Lower bounds from spin-reflection positivity for a C₁₁H₁₁ radical with one hexagon in the Pariser–Parr–Pople model

The molecule is C₁₁H₁₁, with the SMILES [CH2]C1=CC(=CC=C)C=CC1=C. Its 11 carbons, numbered in that order, have one π orbital each, and the 11 bonds are 1–2–…–7, 8–9–10–11, 2–10 and 4–8. The Hamiltonian is H = −t Σ hᵢⱼ + U Σ nᵢ↑nᵢ↓ + Σ Vᵢⱼ(nᵢ − 1)(nⱼ − 1), where hᵢⱼ = Σσ (c†ᵢσ cⱼσ + h.c.) hops along a bond. Here t = 2.4 eV and U = 8 eV. The geometry is idealized as flat, with bonds of 1.4 Å, regular rings, radial bonds from the rings and 120° angles in the chains; 3–4–5–6 and 4–5–6–7 are trans. The last sum has each pair of atoms once. At r Å apart, Vᵢⱼ is the screened form U/(2√(1 + 0.6117r²)) rounded to 0.01 eV, which at the shortest distances gives 2.70 eV at 1.40 Å, 1.87 eV at 2.42 Å and 1.66 eV at 2.80 Å.

E(M) is the lowest energy of this finite lattice model with 11 π electrons and Sᶻ = M, that is, with total spin at least M. We certify these energies and the spin gap.

Bounds are rounded outwards (lower ones down, upper ones up), unless marked ≈. Differences and percentages come from the printed numbers, and errors marked < are rounded up.

Atoms 1, 3, 5, 7, 8 and 10 form one sublattice, against five in the other, and we start from half the difference, M = 1/2. Exchange particles and holes for the down spins, with a sign on one sublattice. A state becomes a 462×462 matrix W, indexed by the occupations a of six up electrons and b of six down holes. H acts as L(W) = TW + WT + D∘W, where T is the spinless hopping, ∘ multiplies entries, and D(a, b) = ½Σᵢⱼ Vᵢⱼ(aᵢ − bᵢ)(aⱼ − bⱼ) with Vᵢᵢ = 8 eV. Moving one electron from atom 1 to 2 costs D = 8 − 2.7 = 5.3 eV. The matrix V has no eigenvalue below 4.60 eV, so the cross term −a·Vb is minus a Gram matrix.

Replacing a Hermitian W by |W| can't raise that term and changes no other, so some lowest state has W₀ ⪰ 0 (Lieb). If W ≻ 0 and L(W) ⪰ eW, then E(1/2) tr(W₀W) = tr(W₀L(W)) ≥ e tr(W₀W). This matrix form of Barta's bound needs only 462×462 factorizations for 213,444 amplitudes. The Hückel levels are ±5.444, ±4.113, ±2.918, ±2.739, ±0.890 and 0 eV. W = 1 has L(W) = 2T, so the lowest six give e ≈ 2×(−16.104) = −32.208 eV. The best determinant found gives −18.60407 eV and a converged Lanczos vector −20.35712 eV. Errors below are measured from the latter, as shares of the correlation energy between the two, 1.75305 eV.

The matrix exp(−βT) is a projected spin-density-wave state, and multiplying its entries by exp(−gD), a Jastrow factor, keeps it positive (β and g are in 1/eV). With tr W² = 1 and δ = 10⁻⁷ added to the diagonal, the largest e and the Rayleigh quotient bracket E(1/2) (a dash is below −100):

β | g = 0 | g = 0.02 | g = 0.05 | g = 0.07 | g = 0.1
0.2 | [−22.9, −16.7] | [−23.3, −16.0] | [−24.1, −14.9] | [−24.6, −14.0] | [−25.4, −12.7]
0.4 | [–, −19.0] | [−56, −19.2] | [−21.8, −19.2] | [−21.9, −18.8] | [−22.7, −18.0]
0.5 | [–, −18.9] | [−85, −19.44] | [−25.8, −19.74] | [−21.4, −19.63] | [−22.1, −19.0]
1 | [–, −18.0] | [–, −18.9] | [−53, −19.80] | [−38, −20.07] | [−33, −20.00]
2 | [–, −17.5] | [–, −18.4] | [−89, −19.47] | [−75, −19.82] | [−75, −19.89]
5 | [–, −17.2] | [–, −18.2] | [–, −19.2] | [–, −19.66] | [–, −19.76]

The best lower bound here, at β = 0.5 and g = 0.07, errs by 59%, and the best upper bound, at β = 1 and g = 0.07, by 16%. The latter state's own lower bound is worse than that of W = 1. Lanczos vectors grown from W = 1 needn't be positive, so δ is tuned for their lower bounds.

steps | least eigenvalue of W | δ | E(1/2) ≥ | error | E(1/2) ≤ | error
4 | −0.03 | 0.1 | −25.26 | 280% | −16.794 | 203%
8 | −0.01 | 0.1 | −22.45 | 119% | −19.967 | 22%
12 | −0.005 | 0.1 | −24.99 | 264% | −20.276 | 4.6%
16 | −0.001 | 0.03 | −23.89 | 202% | −20.339 | 1.0%
24 | −2×10⁻⁴ | 0.001 | −21.47 | 63% | −20.35670 | 0.024%
32 | −2×10⁻⁵ | 10⁻⁴ | −20.46 | 5.9% | −20.35712 | <0.0006%

After 98 Lanczos steps, W's eigenvalues begin 0.840, 0.290, 0.236, 0.175 and 0.158. With δ = 10⁻⁹ it proves −20.35714 ≤ E(1/2) ≤ −20.35712 eV, in 3.2 s. Other sectors go the same way.

M | size of W | free electrons | E(M) ≥ | E(M) ≤ | E(M) − E(M − 1)
1/2 | 462 | −32.208 | −20.3572 | −20.3571 | –
3/2 | 330 | −30.428 | −19.3792 | −19.3791 | [0.9779, 0.9781]
5/2 | 165 | −24.950 | −15.8688 | −15.8687 | [3.5103, 3.5105]
7/2 | 55 | −19.114 | −12.0534 | −12.0533 | [3.8153, 3.8155]
9/2 | 11 | −10.888 | −6.6749 | −6.6748 | [5.3784, 5.3786]
11/2 | 1 | 0.000 | 0.0000 | 0.0000 | [6.6748, 6.6749]

So the ground state is a doublet, and the lowest state of higher spin is 0.9779 to 0.9781 eV above it, against 1.780 eV for free electrons.